Rydberg blockade on a king's graph with vacancies (41 atoms), at detuning Δ = 1

41 atoms sit on a square grid of spacing 1 (dots are empty):
  1  2  .  3  .  4  5  .
  .  6  .  7  8  .  9  .
 10 11  . 12  . 13 14 15
 16  . 17 18 19 20  . 21
 22  . 23 24 25  . 26 27
 28 29 30  .  . 31  .  .
 32 33 34 35 36  . 37  .
 38 39  .  .  . 40  . 41
A radius of 1.6 blockades 82 pairs. No such pair may be doubly excited. In units of half the Rabi frequency, H = −Σ σˣᵢ − Δk on the allowed configurations, where k counts excited atoms and Δ = 1. Bound the lowest energy E₀.

Bounds, including those on Hψ/ψ, ⟨k⟩ and the cliques' levels, are rounded outwards (lower ones down, upper ones up). Widths come from the printed bounds.

Keeping the blockade only inside the cliques {1,2,6}, {3,7,8}, {4,5}, {9,14,15}, {10,11,16}, {12}, {13,19,20}, {17,18,23,24}, {21,26,27}, {22,28,29}, {25,31}, {30,34,35}, {32,33,38,39}, {36,40}, {37,41} enlarges the space, which can only lower the energy. Each clique is then a superatom whose drive grows as √size, with lowest level −(1 + √(1 + 4×4))/2 > −2.562, −(1 + √(1 + 4×3))/2 > −2.303, −(1 + √(1 + 4×2))/2 = −2 and −(1 + √(1 + 4×1))/2 > −1.619, so E₀ ≥ −2×2.562 − 8×2.303 − 4×2 − 1.619 = −33.167. Keeping it inside the larger parts {1…20} and {21…41}, with 4728 and 7332 states, certified diagonalization gives E₀ ≥ −14.415 − 15.526 = −29.941.

Off-diagonal elements are ≤ 0, so E₀ ≥ min Hψ/ψ for any ψ > 0 (Barta). The N(k) configurations with k excitations leave at most F(k) atoms free to be excited. Take ψ = 0.8ᵏ. Then Hψ/ψ (last column) is lowest for an excited set that leaves the most free:
k | N | F | −k/0.8 − k − 0.8F ≥
0 | 1 | 41 | −32.8
1 | 41 | 39 | −33.45
2 | 738 | 37 | −34.1
3 | 7712 | 34 | −33.95
4 | 52,137 | 32 | −34.6
5 | 240,565 | 29 | −34.45
6 | 778,985 | 27 | −35.1
7 | 1,793,010 | 24 | −34.95
8 | 2,939,661 | 21 | −34.8
9 | 3,409,637 | 18 | −34.65
10 | 2,755,158 | 15 | −34.5
11 | 1,513,106 | 13 | −35.15
12 | 543,972 | 10 | −35
13 | 120,379 | 7 | −34.85
14 | 14,556 | 4 | −34.7
15 | 716 | 0 | −33.75
So this ψ gives E₀ ≥ −35.15. From above, ψ = 0.85ᵏ weights the rows by N×0.7225ᵏ ≈ 1, 29.6, 385, 2909, 14,207, 47,361, 110,804, 184,267, 218,273, 182,915, 106,789, 42,373, 11,006, 1760, 154, 5.46. The unrounded weights give ⟨k⟩ ≥ 7.9518, so E₀ ≤ −(1 + 2/0.85)⟨k⟩ ≤ −26.66.

Now let ψ be any function of k. Barta gives E₀ ≥ −34.82 if every ratio r(k) = ψ(k+1)/ψ(k) has F(k)r(k) ≤ 34.82 − k − k/r(k−1). Rounding each down:
  r(0) = 34.82/41 → 0.8492
  r(1) = (34.82 − 1 − 1/0.8492)/39 → 0.8369
  r(2) = (34.82 − 2 − 2/0.8369)/37 → 0.8224
  r(3) = (34.82 − 3 − 3/0.8224)/34 → 0.8285
  then 0.8122, 0.8159, 0.795, 0.7922, 0.7962, 0.8064, 0.8279, 0.8102, 0.8008, 0.798, 0.819
and finally 34.82 − 15 − 15/0.819 ≈ 1.5 ≥ 0. This is a tridiagonal eigenproblem with squared off-diagonals (k+1)F(k) = 41, 78, 111, 136, 160, 174, 189, 192, 189, 180, 165, 156, 130, 98, 60. Rayleigh's upper bound replaces F(k) by its mean (k+1)N(k+1)/N(k), giving 41, 72.0, 94.0, 108, 115, 117, 113, 105, 93.9, 80.8, 66.5, 51.8, 37.4, 23.7, 11.1.

Barta's and Rayleigh's bounds, each optimized separately, with parameters counted after symmetry and widths relative to the 11.71 that driving provably gains below −15:
  ψ(k), from the two tridiagonal eigenvalues (15 parameters): [−34.82, −26.71], 69%
The larger parts do better from below, and narrow that to [−29.941, −26.71], 28%.

Elsewhere ψ(k) gives [−9.15, −8.26] at Δ = −4, [−25.94, −20.01] at Δ = 0, [−45.73, −36.41] at Δ = 2 and [−302.93, −300.55] at Δ = 20. For large Δ the ends approach −15Δ − 60/Δ and −15Δ − 11.1/Δ.